Is the CCSD density matrix that of any state? Methyl vinyl ketone (C₄H₆O) with C3–C4 at 2.6 Å, (8e, 8o)

The model geometry is Cs, with these bond lengths in Å: C1–C2 1.33; C2–C3 1.48; C3–C4 1.51; C3–O 1.21; C1–H1 1.08; C1–H2 1.08; C2–H3 1.08; C4–H4 1.09; C4–H5, C4–H6 1.09. Angles: C3–C2–C1 121°, C4–C3–C2 114°, O–C3–C2 123°, H3–C2–C1 122°, H1–C1–C2 120°, H2–C1–C2 123°, H4–C4–C3 110°, H5–C4–C3 110°. Dihedrals: H5–C4–C3–C2 59°, C4–C3–C2–C1 180°, O–C3–C2–C1 0°, C3–C2–C1–H1 0°, H2–C1–C2–C3 180°, H4–C4–C3–C2 180°, H3–C2–C1–H1 180°. From there C3–C4 is set to 2.6 Å, the pieces moving rigidly. H is the Coulomb Hamiltonian of 8 electrons in the 8 natural orbitals of a ¹A′ CASSCF/6-31G solution, with 15 inner orbitals (14 a′, 1 a″) kept full. This finite model is defined by its integrals in double precision, and its lower bounds say nothing about the continuum.

Orbitals (Cs labels; main atomic weights):
1 (a′): σ(C1–H1); H1 1s 42%, C1 2p 42%
2 (a″): π(C–C, C–O); C3 2p 30%, O 2p 30%, C2 2p 25%
3 (a″): π(C1–C2, C3–O); O 2p 35%, C1 2p 32%, C2 2p 26%
4 (a′): σ(C3–C4); C4 2p 45%, C3 2p 31%
5 (a′): σ*(C3–C4); C4 2p 42%, C3 2p 29%
6 (a″): π*(C1–C2, C3–O); C1 2p 37%, C3 2p 25%, O 2p 20%
7 (a″): π*(C–C, C–O); C3 2p 36%, C2 2p 31%, C1 2p 17%
8 (a′): σ*(C1–H1); H1 1s 55%, C1 2p 25%

The determinant Φ with occupations |22220000⟩ lies at −229.5343 hartree. E is H's lowest singlet eigenvalue, in millihartree (mEh) from there, and −E will be called the correlation energy. Which positivity conditions do the CCSD moments break, and does that take the CCSD energy below E?

Energy bounds are rounded outwards (lower ones down, upper ones up), and the Hartree–Fock, MP2, CCSD and CCSD(T) energies towards E. The bounds' gaps, and the percentages that follow, come from the printed numbers.

⟨H⟩ is linear in the one- and two-electron density matrices (the moments), so its minimum under conditions that every state obeys is a lower bound, here certified in interval arithmetic. The minimizing moments are called the optimum. With annihilators a, occupations n = a†a and their total N, ⟨B†B⟩ ≥ 0 for any linear combination B of monomials aa (D), a†a† (Q) or a†a (G). For aaa (T1) or a†aa (T2), the three-electron terms cancel in ⟨B†B + BB†⟩ ≥ 0. The moments are spin-invariant, and obey the sum rules ⟨X(N − 8)⟩ = ⟨XS_z⟩ = 0 for X = 1 or a†a.

Full CI (900 ¹A′ functions) gives a state Ψ with the leading weights |22220000⟩ 0.771, |22202000⟩ 0.129, |21120110⟩ 0.031, |22020200⟩ 0.022, |20220200⟩ 0.0079, |02220002⟩ 0.0063. Ψ proves E ≤ −158.621 and is numerically exact, so a lower bound's gap to that is its own slack. MP2, CCSD (iterated from the CISD amplitudes) and CCSD(T) are floating-point values for the same H, on the restricted Hartree–Fock solution that Φ relaxes to. Its HOMO–LUMO gap is 0.42 hartree. In mEh from Φ, it lies at −1.143, MP2 at −87.671, CCSD at −158.174 and CCSD(T) at −158.645.

The CCSD moments are symmetrized matrix elements between its left (Λ) and right states. They obey the sum rules and give its energy, but since the two states differ, squares need not be positive. Like the optima, they are uncertified. In this selection, n with no arrow counts both spins, and S is an orbital's spin.
rounded mean of | Ψ | CCSD | DQG+T1+T2 | DQG
n₁ | 1.981 | 1.981 | 1.981 | 1.979
n₂ | 1.926 | 1.926 | 1.926 | 1.922
n₃ | 1.891 | 1.892 | 1.891 | 1.881
n₄ | 1.710 | 1.708 | 1.710 | 1.707
n₅ | 0.290 | 0.292 | 0.290 | 0.292
n₆ | 0.117 | 0.116 | 0.117 | 0.125
n₇ | 0.067 | 0.066 | 0.067 | 0.073
n₈ | 0.019 | 0.018 | 0.019 | 0.021
a†₅↑a†₅↓a₄↓a₄↑ | −0.349 | −0.350 | −0.349 | −0.349
a†₆↑a†₆↓a₃↓a₃↑ | −0.157 | −0.158 | −0.158 | −0.167
a†₆↑a†₆↓a₂↓a₂↑ | −0.096 | −0.094 | −0.096 | −0.096
S₆·S₇ | −0.027 | −0.027 | −0.027 | −0.021
S₂·S₃ | −0.026 | −0.027 | −0.026 | −0.020

An eigenvalue is the least value of a condition's mean square over B with coefficients of norm 1. For the CCSD moments:
condition | eigenvalue | its operator B
D | −0.00049 | 0.52 a₆↓a₅↑ − 0.52 a₆↑a₅↓ − 0.48 a₇↓a₅↑ + 0.48 a₇↑a₅↓ + …
Q | −0.00051 | 0.50 a†₃↑a†₄↓ − 0.50 a†₃↓a†₄↑ − 0.50 a†₂↑a†₄↓ + 0.50 a†₂↓a†₄↑ + …
G | −0.0012 | 0.42 a†₄↑a₅↑ − 0.42 a†₄↓a₅↓ + 0.34 a†₂↑a₆↑ − 0.34 a†₂↓a₆↓ + 0.31 a†₃↑a₇↑ + …
T1 | above −10⁻⁵ | –
T2 | −0.0049 | 0.51 n₅↑a₄↑ + 0.51 n₅↓a₄↑ − 0.49 a†₄↓a₅↓a₅↑ − 0.36 n₄↓a₄↑ + 0.13 n₆↓a₄↑ + …

CCSD violates D, for example on orbitals 4 [σ(C3–C4)] and 5 [σ*(C3–C4)]. Take B₁ = a₄↓a₄↑ and B₂ = a₅↓a₅↑.
rounded mean of | Ψ | CCSD
B₁†B₁ = n₄↑n₄↓ | 0.85248 | 0.85123
B₂†B₂ = n₅↑n₅↓ | 0.14286 | 0.14331
B₁†B₂ = a†₄↑a†₄↓a₅↓a₅↑ | −0.34892 | −0.34950
In the last column the cross term's size exceeds the Cauchy–Schwarz limit √(0.85123×0.14331) = 0.34927. For B = 5B₁ + 12B₂, ⟨B†B⟩ = 25×0.85123 + 144×0.14331 − 120×0.34950 = −0.02261, against 0.01344 in Ψ.

CCSD violates Q, for example on orbitals 4 [σ(C3–C4)] and 5 [σ*(C3–C4)]. Take B₁ = a†₅↑a†₅↓ and B₂ = a†₄↑a†₄↓.
rounded mean of | Ψ | CCSD
B₁†B₁ = (1−n₅↑)(1−n₅↓) = 1 − n₅↑ − n₅↓ + n₅↑n₅↓ | 0.85251 | 0.85125
B₂†B₂ = (1−n₄↑)(1−n₄↓) = 1 − n₄↑ − n₄↓ + n₄↑n₄↓ | 0.14290 | 0.14334
B₁†B₂ = a₅↓a₅↑a†₄↑a†₄↓ = a†₄↑a†₄↓a₅↓a₅↑ | −0.34892 | −0.34950
In the last column the cross term's size exceeds the Cauchy–Schwarz limit √(0.85125×0.14334) = 0.34931. For B = 5B₁ + 12B₂, ⟨B†B⟩ = 25×0.85125 + 144×0.14334 − 120×0.34950 = −0.01779, against 0.01995 in Ψ.

CCSD violates G, for example on orbitals 2 [π(C–C, C–O)], 4 [σ(C3–C4)], 5 [σ*(C3–C4)], 6 [π*(C1–C2, C3–O)] and 7 [π*(C–C, C–O)]. Take B₁ = a†₇↓a₄↓, B₂ = a†₆↓a₄↓ and B₃ = a†₂↑a₅↑.
rounded mean of | Ψ | CCSD
B₁†B₁ = n₄↓(1−n₇↓) = n₄↓ − n₄↓n₇↓ | 0.82694 | 0.82189
B₂†B₂ = n₄↓(1−n₆↓) = n₄↓ − n₄↓n₆↓ | 0.80560 | 0.79715
B₃†B₃ = (1−n₂↑)n₅↑ = n₅↑ − n₂↑n₅↑ | 0.00613 | 0.00104
B₁†B₂ = −n₄↓a†₆↓a₇↓ | −0.00054 | −0.00052
B₁†B₃ = a†₄↓a₇↓a†₂↑a₅↑ = a†₂↑a†₄↓a₇↓a₅↑ | −0.01792 | −0.01967
B₂†B₃ = a†₄↓a₆↓a†₂↑a₅↑ = a†₂↑a†₄↓a₆↓a₅↑ | 0.02124 | 0.02225
For B = B₁ − B₂ + 35B₃, the last column gives ⟨B†B⟩ = 0.82189 + 0.79715 + 1225×0.00104 + 2×0.00052 − 70×0.01967 − 70×0.02225 = −0.04032, against 6.40167 in Ψ.

CCSD violates T2, for example on orbitals 2 [π(C–C, C–O)], 4 [σ(C3–C4)] and 5 [σ*(C3–C4)]. Take B₁ = a†₄↓a₅↓a₅↑, B₂ = n₂↓a₄↑, B₃ = n₅↑a₄↑ and B₄ = n₅↓a₄↑, with {B₁†, B₂} = 0 (braces are anticommutators).
rounded mean of | Ψ | CCSD
{B₁†, B₁} = (1−n₄↓)n₅↑n₅↓ + n₄↓(1−n₅↑)(1−n₅↓) = n₄↓ − n₄↓n₅↑ − n₄↓n₅↓ + n₅↑n₅↓ | 0.99530 | 0.99450
{B₂†, B₂} = n₂↓n₄↑ + n₂↓(1−n₄↑) | 0.96295 | 0.96323
{B₃†, B₃} = n₄↑n₅↑ + (1−n₄↑)n₅↑ | 0.14518 | 0.14603
{B₄†, B₄} = n₄↑n₅↓ + (1−n₄↑)n₅↓ | 0.14518 | 0.14603
{B₁†, B₃} = a†₅↑a₅↑a₄↑a†₅↑a†₅↓a₄↓ = −a†₅↑a†₅↓a₄↓a₄↑ | 0.34892 | 0.34950
{B₁†, B₄} = a†₅↓a₅↓a₄↑a†₅↑a†₅↓a₄↓ = −a†₅↑a†₅↓a₄↓a₄↑ | 0.34892 | 0.34950
{B₂†, B₃} = n₂↓n₄↑n₅↑ + n₂↓(1−n₄↑)n₅↑ = n₂↓n₅↑ | 0.13931 | 0.14543
{B₂†, B₄} = n₂↓n₄↑n₅↓ + n₂↓(1−n₄↑)n₅↓ = n₂↓n₅↓ | 0.13904 | 0.14499
{B₃†, B₄} = n₄↑n₅↑n₅↓ + (1−n₄↑)n₅↑n₅↓ = n₅↑n₅↓ | 0.14286 | 0.14331
For B = 7B₁ + 3B₂ − 10B₃ − 10B₄, the last column gives ⟨B†B + BB†⟩ = 49×0.99450 + 9×0.96323 + 100×0.14603 + 100×0.14603 − 140×0.34950 − 140×0.34950 − 60×0.14543 − 60×0.14499 + 200×0.14331 = −0.01763, against 0.64565 in Ψ.

The lower bounds L are:
conditions | L | gap over −E | seconds
DQ | −1231.708 | 677% | 0.4
DQG | −166.458 | 4.9% | 0.6
DQG+T1 | −160.480 | 1.2% | 1.3
DQG+T1+T2 | −158.781 | 0.10% | 8.1
Each comes with an identity ⟨H⟩ − L = a sum of squares, which holds for any moments that obey the sum rules. Split by condition, the certificates found give, in mEh:
certificate | moments | D | Q | G | T1 | T2 | rounding | ⟨H⟩ − L
DQ | Ψ | 504.311 | 568.775 | – | – | – | 0.001 | 1073.087
DQ | CCSD | 504.608 | 568.925 | – | – | – | 0.001 | 1073.534
DQG | Ψ | 1.423 | 0.619 | 5.794 | – | – | 0.001 | 7.837
DQG | CCSD | 1.310 | 0.598 | 6.375 | – | – | 0.001 | 8.284
DQG+T1 | Ψ | 0.153 | 0.024 | 0.770 | 0.912 | – | 0.000 | 1.859
DQG+T1 | CCSD | 0.038 | 0.045 | 1.173 | 1.050 | – | 0.000 | 2.306
DQG+T1+T2 | Ψ | 0.002 | 0.006 | 0.057 | 0.005 | 0.090 | 0.000 | 0.160
DQG+T1+T2 | CCSD | 0.010 | 0.035 | 0.232 | 0.016 | 0.314 | 0.000 | 0.607

CCSD is at least 0.447 mEh above E (about 0.28% of −E), although no state has its moments. CCSD(T) lies within the last pair of printed bounds, which do not say on which side of E it is. MP2 is at least 70.950 mEh above E (about 45% of −E).